Proving the ground-state spin of a square-planar d⁶ complex as the hopping varies

The cluster has seven orbitals and 10 electrons, with model parameters in eV:
- ion A: orbitals xz, yz, xy, z² and x²−y² at ε = −11.5, with x²−y² raised by 1; U = 3, J = 0.5
- ligand L: orbitals z² and x²−y² at ε = 0; no interaction
Each atom has Σ εᵢnᵢ + U Σ nᵢ↑nᵢ↓, plus Kanamori's (U − 5J/2)nᵢnⱼ − 2J Sᵢ·Sⱼ + J(c†ᵢ↑c†ᵢ↓cⱼ↓cⱼ↑ + h.c.) for each pair of its orbitals. The hopping −t Σσ (c†ᵢσ cⱼσ + h.c.) has t = 1.2 for A(z²)–L(z²); t = 2.04 for A(x²−y²)–L(x²−y²). Ligand orbitals are named after the d orbitals whose symmetry they share.

Let H(λ) be this Hamiltonian with every hopping multiplied by λ. E(S) is the finite model's lowest energy with 10 electrons and total spin S. Which spin is lowest at each point of 0.2 ≤ λ ≤ 1.6?

Lower bounds are rounded down, intervals where the spin is proved are rounded inwards, and those that contain a crossing outwards. Percentages come from the printed intervals.

Values on a grid prove nothing in between, but each E is a minimum of functions linear in λ, and so is concave. It therefore lies above the chord through any two lower bounds, between their points, and below the straight line ⟨H(λ)⟩ of any one trial state, whose slope is that state's hopping energy per unit λ. The lower bounds below come from verified Cholesky factorizations (the numbers of multiplets are 196 for S = 0, 210 for S = 1 and 35 for S = 2; 0.3 s in all), and the lines from the lowest state at each point, rounded upwards.

λ | E(0) ≥ | line above E(0) | E(1) ≥ | line above E(1) | E(2) ≥ | line above E(2)
0.2 | −40.6212 | −39.8982 − 3.6144λ | −41.4319 | −40.793 − 3.1943λ | −42.1329 | −41.8812 − 1.2579λ
0.5 | −41.9786 | −39.4518 − 5.0534λ | −42.5583 | −40.4804 − 4.1555λ | −42.6814 | −41.558 − 2.2466λ
0.57 | −42.3375 | −39.3757 − 5.1959λ | −42.8537 | −40.4138 − 4.2803λ | −42.8432 | −41.4902 − 2.3736λ
1 | −44.6991 | −38.9829 − 5.7161λ | −44.8055 | −40.0749 − 4.7305λ | −43.9724 | −41.1664 − 2.8058λ
1.11 | −45.3325 | −38.898 − 5.7966λ | −45.3296 | −40.0054 − 4.7964λ | −44.2844 | −41.1042 − 2.8649λ
1.6 | −48.2377 | −38.5803 − 6.0358λ | −47.7312 | −39.7578 − 4.9832λ | −45.7324 | −40.8938 − 3.024λ

The lines above E(0) from λ = 1.11 and 1.6 meet at λ ≈ 1.32818, at a height of −46.5969. The nearest rival chord, under E(1), is at −46.3989 there and clears both ends too, so S = 0 on that whole interval. Between λ = 0.5 and 0.57, the chord under E(1) minus the line −41.558 − 2.2466λ above E(2) goes from 0.1230 to −0.015138, which gives S = 2 from 0.5 up to 0.562. Between λ = 0.57 and 0.5, the chord under E(2) minus the line −40.4138 − 4.2803λ above E(1) goes from 0.010371 to −0.12745, which gives S = 1 from 0.57 down to 0.56474. Between λ = 1.6 and 1.11, the chord under E(1) minus the line −38.5803 − 6.0358λ above E(0) goes from 0.50638 to −0.049562, which gives S = 0 from 1.6 down to 1.154. The points were chosen one at a time, each near the middle of a long stretch that was still open. Using every interval's chords and the lines from its two ends, they decide this much:

point added | proved | share of the range left open
0.2 and 1.6 | S = 2 on (0.2, 0.41); S = 0 on (1.28, 1.6) | 62%
1 | S = 2 on (0.2, 0.43); S = 1 on (0.66, 1.09); S = 0 on (1.13, 1.6) | 19%
0.5 | S = 2 on (0.2, 0.55); S = 1 on (0.58, 1.09); S = 0 on (1.13, 1.6) | 5.0%
1.11 | S = 2 on (0.2, 0.554); S = 1 on (0.579, 1.106); S = 0 on (1.108, 1.6) | 1.9%
0.57 | S = 2 on (0.2, 0.56428); S = 1 on (0.56474, 1.10678); S = 0 on (1.10746, 1.6) | 0.081%

The quintet and the triplet cross somewhere in 0.56428 ≤ λ ≤ 0.56474. At λ = 0.57 their lines' slopes are −2.3736 and −4.2803, so raising λ favours the triplet. The triplet and the singlet cross somewhere in 1.10678 ≤ λ ≤ 1.10746. At λ = 1.11 their lines' slopes are −4.7964 and −5.7966, so raising λ favours the singlet.